Ten quantum particles joined as a ladder with five rungs: bounds from springs

Ten distinguishable particles of mass 1, except that numbers 2, 4, 7 and 9 have mass 4, move in the two-dimensional continuum at zero total momentum. They are bonded along 1–2, 1–6, 2–3, 2–7, 3–4, 3–8, 4–5, 4–9, 5–10, 6–7, 7–8, 8–9, 9–10, and H = Σpᵢ²/2mᵢ + Σ_bonds v(r), with ħ = 1. Bound the ground-state energy E for v = √r and v = r⁴.

Bounds are rounded outwards (lower ones down, upper ones up), and the constants in their formulas in the safe direction. Percentages come from the printed numbers.

If the kinetic energy is at least Σap², with each p conjugate to its bond, then E is at least the sum of the lowest levels e(a) of ap² + v. The naive split divides each particle's 1/2m equally among its bonds. Any springs kr²/2 on the bonds give a split that wastes nothing: if their ground state has ⟨r²⟩ = D on a bond, then a = kD²/2 and p = Σₗ⟨rₗ·r⟩pₗ/⟨r²⟩ (optimized Hall–Post). In the tables D, a and e are rounded down in turn, and sums count each bond of a row. For k = 1 the normal modes' z = ω² solve (4z² − 6z + 1)(4z² − 16z + 11)(4z² − 14z + 11)(4z³ − 32z² + 73z − 38) = 0, and are 0.191, 0.736, 0.882, 1.19, 1.31, 2.31, 3.09, 3.12, 4.17, so Σω = ΣD ≈ 11.56.
bonds | naive a | D | a
1–2, 4–5, 6–7, 9–10 | 1/4 + 1/24 = 7/24 | 0.92772 | 0.43033
1–6, 5–10 | 1/4 + 1/4 = 1/2 | 1.18690 | 0.70436
2–3, 3–4, 7–8, 8–9 | 1/24 + 1/6 = 5/24 | 0.83923 | 0.35215
2–7, 4–9 | 1/24 + 1/24 = 1/12 | 0.53687 | 0.14411
3–8 | 1/6 + 1/6 = 1/3 | 1.04062 | 0.54144

For v = √r, scaling gives e(a) ≥ 1.51575 a^(1/5). The best springs obey k ∝ 1/D^(3/4), solved by iteration (0.1 s) and rounded.
bond | naive e | e at k = 1 | tuned k | D | a | e
1–2 (×4) | 1.184 | 1.2805 | 0.58 | 1.22699 | 0.43659 | 1.2842
1–6 (×2) | 1.319 | 1.4131 | 0.46 | 1.67470 | 0.64506 | 1.3885
2–3 (×4) | 1.107 | 1.2301 | 0.65 | 1.04116 | 0.35230 | 1.2302
2–7 (×2) | 0.922 | 1.0288 | 1 | 0.58924 | 0.17360 | 1.0679
3–8 | 1.216 | 1.3407 | 0.54 | 1.34536 | 0.48869 | 1.3135
Summing over bonds gives E ≥ 14.862 (naive), 16.2669 (k = 1) and 16.2839 (tuned k). Parabolas α + 0.62 kr²/2 that touch v lie above it, so envelope theory gives Σα + Σω ≤ 10.635 + 9.000 × √0.62, and E ≤ 17.722. A Gaussian with variances sD has ⟨H⟩ ≤ 2.2499/s + 14.396 s^(1/4), so E ≤ 16.382 at s = 0.687. Write it as exp(−ρ²/4s). Any function of this hyperradius ρ sees at most −0.49998∇² + 7.0630 √ρ in 18 dimensions, the operator that reproduces those terms, so E ≤ 16.367.
Thus 16.2839 ≤ E ≤ 16.367. Relative to the best upper bound, the three splits fall short by 9.2%, 0.61% and 0.51%, and the envelope misses by 8.3%. Tuning the springs closes 17% of the gap left at k = 1.

For v = r⁴, scaling gives e(a) ≥ 2.34482 a^(2/3). The best springs obey k ∝ D, solved by iteration (0.1 s) and rounded.
bond | naive e | e at k = 1 | tuned k | D | a | e
1–2 (×4) | 1.031 | 1.3365 | 0.83 | 1.01314 | 0.42597 | 1.3274
1–6 (×2) | 1.477 | 1.8562 | 1 | 1.22209 | 0.74675 | 1.9300
2–3 (×4) | 0.824 | 1.1693 | 0.78 | 0.94876 | 0.35105 | 1.1668
2–7 (×2) | 0.447 | 0.6445 | 0.54 | 0.65994 | 0.11759 | 0.5628
3–8 | 1.127 | 1.5576 | 0.92 | 1.12911 | 0.58644 | 1.6428
Summing over bonds gives E ≥ 12.395 (naive), 16.5822 (k = 1) and 16.6052 (tuned k). Parabolas α + 2.88 kr²/2 that touch v lie below it, so envelope theory gives Σα + Σω ≥ −4.468 + 10.519 × √2.88, and E ≥ 13.383. A Gaussian with variances sD has ⟨H⟩ ≤ 2.6299/s + 102.72 s², so E ≤ 16.864 at s = 0.234. Functions of its hyperradius see at most −0.58443∇² + 0.28534 ρ⁴ in 18 dimensions, so E ≤ 16.809.
Thus 16.6052 ≤ E ≤ 16.809. Relative to the best upper bound, the three splits fall short by 26%, 1.3% and 1.2%, and the envelope misses by 20%. Tuning the springs closes 10% of the gap left at k = 1.